Bounds from closed walks for the attractive Hubbard model on the rectangular lattice at n = 1

Spin-½ electrons move on an infinite two-dimensional lattice. The bond vectors, in the lattice basis, are of two types:
  α (chains): (1,0), with t = 1
  β (between chains): (0,1), with t = 0.5
Each site has four bonds.

  H = −Σ_bonds t T_ij + Σ_sites U d_i,

with T_ij = Σ_σ (c†_iσ c_jσ + h.c.), n_i = n_i↑ + n_i↓ and d_i = n_i↑ n_i↓. Here U = −6. There is n = 1 electron per site, and e is the ground-state energy per site. What do closed walks prove about e and ⟨d⟩?

Bounds are rounded outwards (lower ones down, upper ones up), and a tiny safety margin can shift even round values. Gaps come from the printed bounds, as does the percentage after “at least”, which is rounded down.

The Langer–Mattis bound. The lattice is bipartite, so averaging over particle–hole conjugation makes every ⟨n_iσ⟩ = ½. Then b_iσ = (2n_i,−σ − 1)c_iσ has {b, b†} = 1 and ⟨{c, b†}⟩ = 0, so c and b obey Pauli's principle as two orbitals would. Since d = (c†b + b†c)/4 + n_σ/2, H is quadratic in them apart from U/4 per site, and a level ε of the hopping matrix gives the block [[ε, −0.75], [−0.75, 0]] for each spin. Filling the negative levels gives
  e ≥ −1.5 − avg √(ε² + 2.25),
where avg is the mean over that matrix's spectrum. The Fermi sea in a staggered potential ±Δ, averaged over its sign, has ⟨d_i⟩ = ¼ + m_i², m_i being its staggered shift of ⟨n_i↑⟩. With |U|m² ≥ 2Δm − Δ²/|U|,
  e ≤ −1.5 + Δ²/6 − avg √(ε² + Δ²).

The band is ε = −2 cos k₁ − cos k₂. Let w count the walks of j steps to each site, weighted by the product of their t. Then Σw², averaged over the start, is M_2j = avg ε^2j.
  From the origin, by j:
    1: 1 on (−1,0), (1,0); 0.5 on (0,−1), (0,1). Σw² = 2.5.
    2: 2.5 on (0,0); 1 on (−2,0), (−1,−1), (−1,1), (1,−1), (1,1), (2,0); 0.25 on (0,−2), (0,2). Σw² = 12.375.
    3: 4.5 on (−1,0), (1,0); 3.375 on (0,−1), (0,1); 1.5 on (−2,−1), (−2,1), (2,−1), (2,1); 1 on (−3,0), (3,0); 0.75 on (−1,−2), (−1,2), (1,−2), (1,2); 0.125 on (0,−3), (0,3). Σw² = 76.5625.
    4: 12.375 on (0,0); 7.5 on 4 sites; 7 on (−2,0), (2,0); 3.25 on (0,−2), (0,2); 2 on 4 sites; 1.5 on 4 sites; 1 on (−4,0), (4,0); 0.5 on 4 sites; 0.0625 on (0,−4), (0,4). Σw² = 67235/128.
    5: 26.875 on (−1,0), (1,0); 22.8125 on (0,−1), (0,1); 13.75 on 4 sites; 10 on (−3,0), (3,0); 8.75 on 4 sites; 2.65625 on (0,−3), (0,3); 2.5 on 8 sites; 1.25 on 4 sites; 1 on (−5,0), (5,0); 0.3125 on 4 sites; 0.03125 on (0,−5), (0,5). Σw² ≈ 3820.6.
Carried on to j = 6, this gives M_2 = 2.5, M_4 = 12.375, M_6 = 76.5625, M_8 = 67235/128, M_10 ≈ 3820.6 and M_12 ≈ 28854. Numbers marked ≈ are rounded from exact fractions, which the later steps use.

In x = ε², the square root has negative even derivatives and positive odd ones. So Gauss's quadrature overestimates its mean, and Radau's, with an extra node at x = 0, underestimates it.
  One Gauss node, at M_2: e ≥ −1.5 − √(2.5 + 2.25) ≥ −3.6795.
  One Radau node, at M_4/M_2 = 4.95 with weight M_2²/M_4 = 50/99, and Δ = 2.6: −1.5 + 169/150 − (49/99) × 2.6 − (50/99)√(4.95 + 6.76) gives e ≤ −3.3884.
More nodes are zeros of the orthogonal polynomials P_(j+1) = εP_j − a_j P_(j−1), with a_j = 2.5, 2.45, 2449/980, ≈2.1085, ≈2.4084, ≈2.2143. An equation with ≈ has rounded coefficients, and the nodes solve the exact one. Each sum is of weight × square root, and its bound is certified from unrounded values.
  Gauss, to M_6: 392x² − 2920x + 2449 = 0 at 0.96326 and 6.48572; 0.72173 × 1.79256 + 0.27827 × 2.95563 ≈ 2.11621, so e ≥ −3.6163.
  Radau, to M_8, Δ = 2.6: 39184x² − 374500x + 653765 = 0 at 2.29845 and 7.25902; 0.30962 × 2.60000 + 0.50629 × 3.00973 + 0.18409 × 3.74420 ≈ 3.01808, so e ≤ −3.3914.
  Gauss, to M_10: x³ − 11.966x² + 34.624x − 15.046 ≈ 0 at 0.52595, 3.69257 and 7.74731; 0.54151 × 1.66612 + 0.32971 × 2.43774 + 0.12878 × 3.16185 ≈ 2.11315, so e ≥ −3.6132.
  Radau, to M_12, Δ = 2.6: x³ − 14.18x² + 55.788x − 51.991 ≈ 0 at 1.35264, 4.77070 and 8.05682; 0.22001 × 2.60000 + 0.44888 × 2.84827 + 0.23579 × 3.39569 + 0.09532 × 3.84926 ≈ 3.01814, so e ≤ −3.3914.
Walks of 16 steps give −3.6130 ≤ e ≤ −3.3914, and of 24 or 32 steps give −3.6129 ≤ e ≤ −3.3914, in <0.1 s. By Radau's rule the lower formula is at most −3.6128.

Anderson's bound instead spreads one cell of H − μN over equivalent terms of an operator h on the sites 01 02 10 11 12 21, numbered from 1, and takes its lowest level over all particle numbers. Sites are named by position, so 10 is the site at (1,0). The best weights, at μ = −3, round to
  h = −0.51 T_14 − 0.02 T_25 − 0.47 T_46 − 0.05 T_12 − 0.21 T_34 − 0.24 T_45 − 0.67 d_1 − 0.1 d_2 + 0.01 d_3 − 4.83 d_4 − 0.41 d_6 + 0.33 n_1 + 0.05 n_2 − 0.01 n_3 + 2.42 n_4 + 0.21 n_6.
With 0, 1, 2, … electrons the lowest levels are about 0.00, −0.10, −0.624, −0.633, −0.646, −0.650, −0.652, −0.653, −0.655, −0.638, −0.635, −0.10, 0.00. The proved minimum gives e ≥ −0.6554 − 3 = −3.6554. A separate certificate, not shown, has less rounded coefficients, and its own minimum over all particle numbers gives −3.6504.
Below, U varies, and the best bounds' gap is relative to U/2 minus the upper bound.
U | Langer–Mattis | cluster | upper bound | gap
−1.5 | −1.8112 | −2.0001 | −1.7291 | 8.4%
−3 | −2.3625 | −2.4976 | −2.1800 | 27%
−6 | −3.6129 | −3.6504 | −3.3914 | 57%
−12 | −6.3730 | −6.3371 | −6.2049 | 65%
−24 | −12.2018 | −12.1586 | −12.1037 | 53%
The cluster is better at U = −12 and −24. At large |U| the two formulas tend to U/2 − 5/|U| and U/2 − 2.5/|U|.

At U = −6, a matrix-product state of bond dimension 120 on independent strips improves the upper bound to −3.4447, so at least 24% of the gap between the two 32-step bounds lies on the upper side. Thus −3.6129 ≤ e ≤ −3.4447. The lower bound comes from walks of 32 steps, by a separate certificate that is not shown. Since e is concave in U with slope ⟨d⟩, the chord to U = −1.5 gives ⟨d⟩ ≥ (−1.8112 + 3.4447)/4.5 ≥ 0.363, and that to U = −12 gives ⟨d⟩ ≤ (−3.4447 + 6.3371)/6 ≤ 0.483. Uncertified, the lower formula's slope is 0.438, and the best trial state has 0.440.